Quantum free energy of scalar vibrations on a two-dimensional net with coordination 3 and 4 at T = 1/2

The infinite net has sites A to E in each cell (r₁,r₂). The bonds are A–B, A–C, A–D, A–E(0,−1), B–C, B–D, C–D(−1,0), C–E(−1,0), D–E and their translates, where a bare letter means cell 0. Each site has one displacement u, with mass 1 on A, B, C, D and 4 on E and a pinning energy (1/2)u². Bonds have energy ½κ(u − u′)², with κ = 1 on every bond. With ħ and Boltzmann's constant 1, bound W, the excess of the quantum over the classical free energy per mode.

Bounds are rounded outwards (lower ones down, upper ones up), and the gaps between them come from the printed numbers.

W is the mean of g = T ln(sinh y/y), y = √x, over the eigenvalues x = ω² of D, the matrix of force constants with each row divided by the mass of its site. As a sum of T ln(1 + x/ν²) over Matsubara frequencies ν, g(x) has derivatives of alternating sign. The absolute entries of D map the site weights (4, 3, 4, 4, 1) to (32, 24, 32, 32, 4), at most 8 times as much, so x ≤ 8, and pinning gives x ≥ 1/4.

Each of the three sites A, C and D has one spring to mass 4 and three springs to mass 1, so Dᵢᵢ = 5 and (D²)ᵢᵢ = 5² + 1/4 + 3×1 = 113/4.
Site B has three springs to mass 1, so Dᵢᵢ = 4 and (D²)ᵢᵢ = 4² + 3×1 = 19.
Site E has three springs to mass 1, so Dᵢᵢ = 1 and (D²)ᵢᵢ = 1² + 3×1/4 = 7/4.

For k = 0, 1, …, the moments mₖ = ⟨xᵏ⟩ begin 1, 4, 211/10, 611/5, 29513/40, 18279/4, 922967/32, 14789871/80. The means of (8 − x)xᵏ begin 4, 109/10, 233/5, 9591/40, 26657/20, 246889/32. Those of (x − 1/4)xᵏ begin 15/4, 201/10, 4677/40, 28291/40, 701647/160, 886409/32, and with both factors 99/10, 351/8, 1825/8, 40733/32.

A Gauss, Radau or Lobatto rule replaces the spectrum by a few weighted nodes with the same moments up to order K, fixing none, one or both ends of x's range as nodes. The others are the roots of a polynomial that is orthogonal under the weight which vanishes at those ends. The rule integrates a Hermite interpolant of g, whose remainder has one sign, so rules with a node at 1/4 give lower bounds and the others upper bounds.
K = 1: Lobatto gives (16/31) g(1/4) + (15/31) g(8) ≈ 0.0107 + 0.2642, so W ≥ 0.274.
   Gauss gives g(4), so W ≤ 0.298.
K = 2: Radau gives (136/511) g(1/4) + (375/511) g(134/25) ≈ 0.0055 + 0.2835, so W ≥ 0.2890.
   Radau gives (160/211) g(109/40) + (51/211) g(8) ≈ 0.1588 + 0.1320, so W ≤ 0.2908.
K = 3: Lobatto gives (751/3565) g(1/4) + 0.6634727 g(195/44) + 0.125868 g(8) ≈ 0.0043527 + 0.2165191 + 0.0687277, so W ≥ 0.28959.
   Gauss, from the roots of 170x² − 1260x + 1453, gives 0.43543 g(1.4285) + 0.56457 g(5.9833) ≈ 0.04957 + 0.24020, so W ≤ 0.28977.
K = 4: Radau, from the roots of 18378x² − 161114x + 290545, gives 0.1347 g(1/4) + 0.3857 g(2.538) + 0.479644 g(6.22840) ≈ 0.002783 + 0.075610 + 0.211319, so W ≥ 0.289712.
   Radau, from the roots of 27036x² − 180464x + 176795, gives 0.377715 g(1.19283) + 0.567475 g(5.48212) + 0.05481 g(8) ≈ 0.036157 + 0.223643 + 0.029928, so W ≤ 0.289728.

Gaps are relative to the last row's midpoint, W ≈ 0.290.
K | W ≥ | W ≤ | gap/W
5 | 0.2897192 | 0.2897211 | 0.00066%
6 | 0.28972028 | 0.28972049 | 7.2×10⁻⁵%
These rules and 20 exact moments took 0.09 s. The Wigner–Kirkwood series begins 1/3 − 211/3600 + 611/28350 − 29513/3024000 ≈ 0.2865. Over a range of T, K = 6 gives:
T | W ≥ | W ≤
2 | 0.082438 | 0.082439
1 | 0.159945 | 0.159946
1/2 | 0.289720 | 0.289721
1/4 | 0.456817 | 0.456854
1/8 | 0.61514 | 0.61563

Doubling the mass of every C changes the moments to 1, 7/2, 167/10, 7159/80, 80607/160, …, and K = 6 then gives 0.25648658 ≤ W′ ≤ 0.25648670. The reduced isotopic partition-function ratio r per C has ln r = 5(W − W′)/T, so 0.3323358 ≤ ln r ≤ 0.3323391, where Bigeleisen and Mayer's first-order formula gives 0.417.